Making a bootstrap see the offset charge of a loop of three Josephson junctions

Superconducting islands 1 and 2 and the ground, 0, are joined by the junctions 1–0 (area 2), 1–2 (area 0.5) and 2–0 (area 0.5). A junction of the default area, 1, has capacitance C and Josephson energy 0.5, in units of e²/2C. A further capacitance 2C joins 1–0. H = 4(n − g)ᵀc⁻¹(n − g) + V, where c is the capacitance matrix in units of C, nⱼ = −i ∂/∂φⱼ counts Cooper pairs, with no cut-off, the offset charges are g = (0.5, 0), and
  V = −cos φ₁ − 0.25 cos φ₂ − 0.25 cos(φ₁ − φ₂).
Bound the ground energy E₀.

Bounds, including those on ε and the shift, are rounded outwards (lower ones down, upper ones up). Gaps and percentages come from the printed numbers.

Here c = [4.5, −0.5; −0.5, 1], so the charging energy at g = 0 is (16n₁² + 16n₁n₂ + 72n₂²)/17. With the offsets it is (16n₁² + 16n₁n₂ + 72n₂² − 16n₁ − 8n₂ + 4)/17. With uⱼ = exp(iφⱼ), n − g has the same commutators as n, so squares alone can't prove more than the ground energy at g = 0. But charges are integers, which makes each of these products P nonnegative:
  n₁(n₁ − 1), n₂(n₂ − 1), (n₁ + n₂)(n₁ + n₂ − 1), (n₁ − n₂)(n₁ − n₂ − 1)

The bound that ignores the offset is min ε, where ε is the local energy of any exp F at g = 0. Take
  F = 0.6 cos φ₁ + 0.06 cos φ₂ + 0.06 cos(φ₁ − φ₂)
  ∂₁F = −0.6 sin φ₁ − 0.06 sin(φ₁ − φ₂)
  ∂₂F = −0.06 sin φ₂ + 0.06 sin(φ₁ − φ₂)
  ε = (−7848 − 19076 cos φ₁ − 545 cos φ₂ + 7200 cos 2φ₁ + 720 cos(φ₁ + φ₂) − 545 cos(φ₁ − φ₂) + 324 cos 2φ₂ + 720 cos(2φ₁ − φ₂) + 576 cos(φ₁ − 2φ₂) + 324 cos(2φ₁ − 2φ₂))/42500
A sum of squares proves ε ≥ −0.53, so E₀ ≥ −0.53. With more harmonics,
  F = 0.77 cos φ₁ + 0.06 cos φ₂ − 0.04 cos 2φ₁ + 0.06 cos(φ₁ − φ₂)
  ε = (−12634 − 9812 cos φ₁ − 749 cos φ₂ + 5458 cos 2φ₁ + 1020 cos(φ₁ + φ₂) − 749 cos(φ₁ − φ₂) + 324 cos 2φ₂ − 2464 cos 3φ₁ − 96 cos(2φ₁ + φ₂) + 1020 cos(2φ₁ − φ₂) + 576 cos(φ₁ − 2φ₂) + 128 cos 4φ₁ − 96 cos(3φ₁ − φ₂) + 324 cos(2φ₁ − 2φ₂))/42500
Now ε ≥ −0.484, so E₀ ≥ −0.484. On the charge states (−1, 0), (0, 0), (1, −1), (1, 0), (2, 0),
  H = [36/17, −0.5, 0, 0, 0; −0.5, 4/17, −0.125, −0.5, 0; 0, −0.125, 4, −0.125, 0; 0, −0.5, −0.125, 4/17, −0.5; 0, 0, 0, −0.5, 36/17],
and the vector (0.2, 1, 0.06, 1, 0.2) gives E₀ ≤ −0.372.

Level L imposes ⟨O†O⟩ ≥ 0 on products of up to L of V's exponentials, or up to L − 1 and one charge, and ⟨O†PO⟩ ≥ 0 on products of up to L − 1. The duals are checked exactly. The gap is the distance to the best upper bound, relative to the shift E₀(g) − E₀(0) ≈ 0.0248.

L | free moments | lower bound without P | with P | gap | seconds
1 | 20 | −0.528 | −0.523 | 5.2 | 0.02
2 | 98 | −0.42734 | −0.39691 | 0.16 | 0.3
3 | 248 | −0.4193 | −0.39306 | 0.0056 | 7

A trial state with all |nⱼ| ≤ 15 gives E₀ ≤ −0.39292. At g = 0, the last bound without P and a similar trial state put E₀(0) in [−0.4193, −0.41771], so the shift lies in [0.02465, 0.02638]. At level 2 the heaviest term with P is about 0.24 O†PO, with P = n₁(n₁ − 1) and O ≈ 1 − 0.2u₁ − 0.2u₁⁻¹, rounded to tenths and without any smaller terms.

kept at level 2 (selected cases) | lower bound | part of the full gain
no P | −0.42734 | 0%
only ⟨P⟩ ≥ 0 | −0.42734 | 0%
only single islands' P | −0.39803 | 96.3%
only P = n₁(n₁ − 1) | −0.39803 | 96.3%
only P = n₂(n₂ − 1) | −0.42734 | 0%
only P = (n₁ + n₂)(n₁ + n₂ − 1) | −0.39803 | 96.3%
everything | −0.39691 | 100%

The last optimum without P has ⟨n⟩ = g, and its least ⟨P⟩ is ⟨n₁(n₁ − 1)⟩ = 0.0058, so ⟨P⟩ ≥ 0 by itself doesn't exclude it.

As the first offset varies:

g₁ | E₀, from level 2 and a trial state
0 | [−0.4274, −0.4177]
0.1 | [−0.428, −0.415]
0.2 | [−0.422, −0.409]
0.3 | [−0.4110, −0.4018]
0.4 | [−0.4008, −0.3954]